The third electron miniband of a GaAs/AlGaAs superlattice with eight layers in 20.2 nm

At zero in-plane momentum, an electron's envelope u(z) has H = −(d/dz) p (d/dz) + V, with p = (38.1/m) meV nm² for a relative mass m. These model layers repeat without end:

layer | material | d (nm) | V (meV) | m
1 | Al0.4Ga0.6As | 1.2 | 330 | 0.1
2 | GaAs | 2.5 | 0 | 0.067
3 | Al0.1Ga0.9As | 3 | 85 | 0.075
4 | Al0.4Ga0.6As | 2 | 330 | 0.1
5 | GaAs | 4 | 0 | 0.067
6 | Al0.4Ga0.6As | 2.5 | 330 | 0.1
7 | GaAs | 3 | 0 | 0.067
8 | Al0.1Ga0.9As | 2 | 85 | 0.075

Enclose miniband 3 for all Bloch vectors, in meV.

All bounds are rounded outwards (lower ones down, upper ones up). Widths, gaps and percentages come from the printed bounds.

A free (Neumann) cut lets u jump, so it can only lower the levels. A hard (Dirichlet) one forces u = 0, and can only raise them. Neither leaves any dependence on the Bloch vector. Cutting all eight interfaces leaves boxes with levels V + p(jπ/d)², from j = 0 if free and j = 1 if hard. Here p ≈ 381.0, 568.66, 508.0, 381.0, 568.66, 381.0, 568.66, 508.0 and pπ²/d² ≈ 2611, 898.0, 557.1, 940.1, 350.8, 601.7, 623.6, 1253. Rounded outwards, the free levels start 0, 0, 0, 85 and the hard ones 351, 624, 643, 898.

Cutting through the middles of layers 1, 4 and 6 leaves three wells.

between layers | lowest free levels ≥ | lowest hard levels ≤
1 and 4 | 84.3, 261.4 | 145.4, 435.2
4 and 6 | 85.7, 339.6 | 135.7, 561.2
6 and 1 | 86.9, 290.2 | 130.2, 488.8

Sorted, these put miniband 3 in [86.9, 145.4] and miniband 4 above 261.4, which proves a gap between them.

Each level is certified by a count. A layer's solution with end values u and w gives ⟨H − E⟩ = a(u² + w²) − 2buw, where q = √(|E − V|/p), a = pq cot qd and b = pq/sin qd (hyperbolic if E < V). Adding these forms gives an exact Schur complement, a cyclic matrix in which neighbouring interfaces couple by −b (the last by +b if u is antiperiodic). So the levels below E number Σ ⌊qd/π⌋, over layers with E > V, plus that matrix's negative pivots (Wittrick–Williams).

By Floquet theory the bottom of miniband 3 is the third periodic level. At E = 125.7, with p and q unrounded in the later columns:

layer | E − V | q | qd | a | b
1 | −204.3 | 0.7323 | 0.879 | 395.30 | 280.04
2 | 125.7 | 0.4702 | 1.175 | 111.59 | 289.71
3 | 40.7 | 0.2831 | 0.849 | 126.53 | 191.54
4 | −204.3 | 0.7323 | 1.465 | 310.50 | 136.28
5 | 125.7 | 0.4702 | 1.881 | −85.59 | 280.72
6 | −204.3 | 0.7323 | 1.831 | 293.71 | 91.81
7 | 125.7 | 0.4702 | 1.410 | 43.24 | 270.83
8 | 40.7 | 0.2831 | 0.566 | 226.27 | 268.09

From the interface before layer 1, the diagonal is 621.57, 506.89, 238.12, 437.03, 224.91, 208.12, 336.95, 269.51 and the corner entry −268.09. These rounded entries have pivots 622, 381, 17.7, −1640, 236, −125, 404, 0.32, of the same signs as the exact ones, so the count is 0 + 2 = 2 and the bottom is above 125.7.

The top of miniband 3 is the third antiperiodic level. At E = 135.8:

layer | E − V | q | qd | a | b
1 | −194.2 | 0.7139 | 0.857 | 391.63 | 281.75
2 | 135.8 | 0.4887 | 1.222 | 101.15 | 295.73
3 | 50.8 | 0.3162 | 0.949 | 115.20 | 197.68
4 | −194.2 | 0.7139 | 1.428 | 305.21 | 138.43
5 | 135.8 | 0.4887 | 1.955 | −112.26 | 299.71
6 | −194.2 | 0.7139 | 1.785 | 287.78 | 93.94
7 | 135.8 | 0.4887 | 1.466 | 29.22 | 279.42
8 | 50.8 | 0.3162 | 0.632 | 219.19 | 271.76

From the interface before layer 1, the diagonal is 610.82, 492.78, 216.35, 420.41, 192.95, 175.52, 317.00, 248.41 and the corner entry 271.76. These rounded entries have pivots 611, 363, −24.7, 2003, 183, −314, 345, −1.1, of the same signs as the exact ones, so the count is 0 + 3 = 3 and the top is below 135.8.

Bisecting on the same count gives the levels for each choice of cut:

cut at | bottom ≥ | top ≤ | excess over the last row's width | time
every interface | 0 | 643 | 6330% | –
every barrier | 86.9 | 145.4 | 485% | 0.4 s
middle of layer 1 only | 112.8 | 141.8 | 190% | 0.1 s on average
middle of layer 2 only | 112 | 232 | 1100% | –
middle of layer 3 only | 120.1 | 183.6 | 535% | –
middle of layer 4 only | 124.1 | 136.1 | 20% | –
middle of layer 5 only | 112 | 286 | 1640% | –
middle of layer 6 only | 123.5 | 136.3 | 28% | –
middle of layer 7 only | 124 | 260 | 1260% | –
middle of layer 8 only | 113.1 | 177.2 | 541% | –
no cut | 125.72 | 135.72 | – | 0.1 s

The free cut in layer 1 loses about 13 at the bottom. Adding γu² just after it and subtracting γu² just before it changes nothing in the uncut crystal, but makes the bound 122.90 at γ = 550, 125.72 at γ = 1100 and 124.65 at γ = 2200 meV nm. These γ are chosen from the uncut crystal's edge state, as about half, once and twice its p(du/dz)/u ≈ 1091 there.

With no cut, the bottom is also at most 125.73 and the top at least 135.71, so the width lies in [9.98, 10.00]. Miniband 2 ends in [112.75, 112.76], so the gap below lies in [12.96, 12.98]. Miniband 4 starts in [287.43, 287.44], so the gap above lies in [151.71, 151.73].